A sum of squares for a multi-spin Ising model in a transverse field on an infinite decorated chain of four sites per cell

Each site has a spin ½ with Pauli matrices X, Y, Z, and a string is a product of these. H is the sum of h over all shifts of the site numbers by multiples of 4. Enclose the ground-state energy per cell, e₀, for
  (a) h = 3Z₃Z₄Z₈ + Z₃Z₆Z₈ − 2X₁ − 2X₂ − 5X₃ − X₄
  (b) h = −4Z₃Z₄Z₈ − 3Z₃Z₆Z₈ − 2X₁ − 4X₂ − 4X₃ − 2X₄
  (c) h = −2Z₃Z₄Z₈ − 2Z₃Z₆Z₈ − X₁ − 3X₂ − 4X₃ − 3X₄

Bounds are rounded outwards (lower ones down, upper ones up). Unless stated otherwise, percentages come from the rounded numbers as printed.

(a) Giving each term its own lowest eigenvalue, e₀ ≥ −14. The aim is to write the energy as a constant plus squares A†A, whose means cannot be negative. H is unchanged by shifts. Average the ground state over them, and write ≃ between operators that then have equal means. In A†A, two strings with real coefficients leave a cross term only if they commute, and a relative factor i reverses that. Take
  A₁ = 4 − 4X₆ − Z₄Z₆
    A₁² = 33 − 32X₆ − 8Z₄Z₆ ≃ 33 − 32X₂ − 8Z₄Z₆
  A₂ = 6 + 3Z₃Z₄Z₈ + Z₃Z₆Z₈ − 5X₃ − X₈
    A₂² = 72 + 36Z₃Z₄Z₈ + 12Z₃Z₆Z₈ − 60X₃ − 12X₈ + 6Z₄Z₆ + 10X₃X₈ ≃ 72 + 36Z₃Z₄Z₈ + 12Z₃Z₆Z₈ − 60X₃ − 12X₄ + 6Z₄Z₆ + 10X₃X₈
Let W = 3A₁² + 4A₂², and compare it with the energy term by term:
operator | coefficient in W | in 48h
Z₃Z₄Z₈ | 4·36 = 144 | 144
Z₃Z₆Z₈ | 4·12 = 48 | 48
X₁ | 0 | −96
X₂ | 3·(−32) = −96 | −96
X₃ | 4·(−60) = −240 | −240
X₄ | 4·(−12) = −48 | −48
Z₄Z₆ | 3·(−8) + 4·6 = 0 | 0
X₃X₈ | 4·10 = 40 | 0
1 | 3·33 + 4·72 = 387 | 0
So 48h ≃ W − 387 − 96X₁ − 40X₃X₈. As ⟨W⟩ ≥ 0 and no string's mean exceeds 1 in size, e₀ ≥ (−387 − 96 − 40)/48 = −523/48 ≥ −10.8959.

For an upper bound, start from the state with X₁ = X₂ = X₃ = X₄ = 1, repeated every four sites. With c = cos θ and s = sin θ, U = exp(iθG/2) has U†PU = cP + i·sPG if P anticommutes with G. Apply U, with all its repeats, for
  G = Y₃Z₄Z₈, c₁ = 12/13, s₁ = −5/13
Only products of the fixed strings have nonzero means in the starting state, so ⟨Z₃Z₄Z₈⟩ = s₁ = −5/13, ⟨Z₃Z₆Z₈⟩ = 0, ⟨X₁⟩ = ⟨X₂⟩ = 1, ⟨X₃⟩ = c₁ = 12/13, ⟨X₄⟩ = c₁² = 144/169. This gives ⟨h⟩ = 3·(−5/13) − 2 − 2 − 5·(12/13) − 144/169 = −1795/169 ≤ −10.6213.

Hence −10.8959 ≤ e₀ ≤ −10.6213, a gap of 2.6% of the trial energy's depth below the spectrum's mean (at 0). A ring of 12 sites gives −10.707 (uncertified). Of the unrounded lower bound's slack in that ring, in shares rounded to add up, the squares in turn hold 11%, 47%, and the leftover terms 42%.

(b) Term by term, e₀ ≥ −19. Average as before. Take
  A₁ = 8 − 5Z₃Z₄Z₈ − 5X₆ + 4iY₃Z₄Z₈ − 2iZ₃Y₆Z₈
    A₁†A₁ = 134 − 80Z₃Z₄Z₈ − 80X₆ + 50Z₃Z₄X₆Z₈ − 40X₃ − 20Z₃Z₆Z₈ ≃ 134 − 80Z₃Z₄Z₈ − 80X₂ + 50Z₃Z₄X₆Z₈ − 40X₃ − 20Z₃Z₆Z₈
  A₂ = 10Z₃Z₄Z₈ − 5X₆ − 4iY₃Z₄Z₈ − 4iZ₃Z₄Y₈ − 4Z₄Z₆
    A₂†A₂ = 173 − 100Z₃Z₄X₆Z₈ − 80X₃ − 80X₈ − 80Z₃Z₆Z₈ + 32X₃X₈ ≃ 173 − 100Z₃Z₄X₆Z₈ − 80X₃ − 80X₄ − 80Z₃Z₆Z₈ + 32X₃X₈
Let W = 2A₁†A₁ + A₂†A₂:
operator | in W | in 40h
Z₃Z₄Z₈ | 2·(−80) = −160 | −160
Z₃Z₆Z₈ | 2·(−20) − 80 = −120 | −120
X₁ | 0 | −80
X₂ | 2·(−80) = −160 | −160
X₃ | 2·(−40) − 80 = −160 | −160
X₄ | −80 | −80
Z₃Z₄X₆Z₈ | 2·50 − 100 = 0 | 0
X₃X₈ | 32 | 0
1 | 2·134 + 173 = 441 | 0
So 40h ≃ W − 441 − 80X₁ − 32X₃X₈. Thus e₀ ≥ (−441 − 80 − 32)/40 = −13.825.

For an upper bound, start from the state with X₁ = X₂ = X₃ = X₄ = 1, repeated every four sites. Apply U, with all its repeats, in turn for
  G = Y₃Z₄Z₈, c₁ = 15/17, s₁ = 8/17
  G = Z₃Y₆Z₈, c₂ = 24/25, s₂ = 7/25
Then ⟨Z₃Z₄Z₈⟩ = s₁ = 8/17, ⟨Z₃Z₆Z₈⟩ = s₂ = 7/25, ⟨X₁⟩ = 1, ⟨X₂⟩ = c₂ = 24/25, ⟨X₃⟩ = c₁c₂ = 72/85, ⟨X₄⟩ = c₁²c₂ = 216/289. This gives ⟨h⟩ = −4·(8/17) − 3·(7/25) − 2 − 4·(24/25) − 4·(72/85) − 2·(216/289) ≤ −13.4453.

Hence −13.825 ≤ e₀ ≤ −13.4453, a gap of 2.8% of the trial energy's depth below the spectrum's mean (at 0). A ring of 12 sites gives −13.524. The squares hold 18%, 39%, and the leftover terms 43%.

(c) Term by term, e₀ ≥ −15. Average as before. Take
  A₁ = 8 − 2Z₃Z₄Z₈ − 2Z₃Z₆Z₈ − 4X₃ − 3X₈
    A₁² = 97 − 32Z₃Z₄Z₈ − 32Z₃Z₆Z₈ − 64X₃ − 48X₈ + 8Z₄Z₆ + 24X₃X₈ ≃ 97 − 32Z₃Z₄Z₈ − 32Z₃Z₆Z₈ − 64X₃ − 48X₄ + 8Z₄Z₆ + 24X₃X₈
  A₂ = 6 − 6X₆ − Z₄Z₆
    A₂² = 73 − 72X₆ − 12Z₄Z₆ ≃ 73 − 72X₂ − 12Z₄Z₆
Let W = 3A₁² + 2A₂²:
operator | in W | in 48h
Z₃Z₄Z₈ | 3·(−32) = −96 | −96
Z₃Z₆Z₈ | 3·(−32) = −96 | −96
X₁ | 0 | −48
X₂ | 2·(−72) = −144 | −144
X₃ | 3·(−64) = −192 | −192
X₄ | 3·(−48) = −144 | −144
Z₄Z₆ | 3·8 + 2·(−12) = 0 | 0
X₃X₈ | 3·24 = 72 | 0
1 | 3·97 + 2·73 = 437 | 0
So 48h ≃ W − 437 − 48X₁ − 72X₃X₈. Thus e₀ ≥ (−437 − 48 − 72)/48 = −557/48 ≥ −11.6042.

For an upper bound, start from the state with X₁ = X₂ = X₃ = X₄ = 1, repeated every four sites. Apply U, with all its repeats, in turn for
  G = Y₃Z₄Z₈, c₁ = 40/41, s₁ = 9/41
  G = Z₃Y₆Z₈, c₂ = 40/41, s₂ = 9/41
Then ⟨Z₃Z₄Z₈⟩ = s₁ = 9/41, ⟨Z₃Z₆Z₈⟩ = s₂ = 9/41, ⟨X₁⟩ = 1, ⟨X₂⟩ = c₂ = 40/41, ⟨X₃⟩ = c₁c₂ = 1600/1681, ⟨X₄⟩ = c₁²c₂ = 64000/68921. This gives ⟨h⟩ = −2·(9/41) − 2·(9/41) − 1 − 3·(40/41) − 4·(1600/1681) − 3·(64000/68921) ≤ −11.3979.

Hence −11.6042 ≤ e₀ ≤ −11.3979, a gap of 1.8% of the trial energy's depth below the spectrum's mean (at 0). A ring of 12 sites gives −11.409. The squares hold 48%, 34%, and the leftover terms 18%.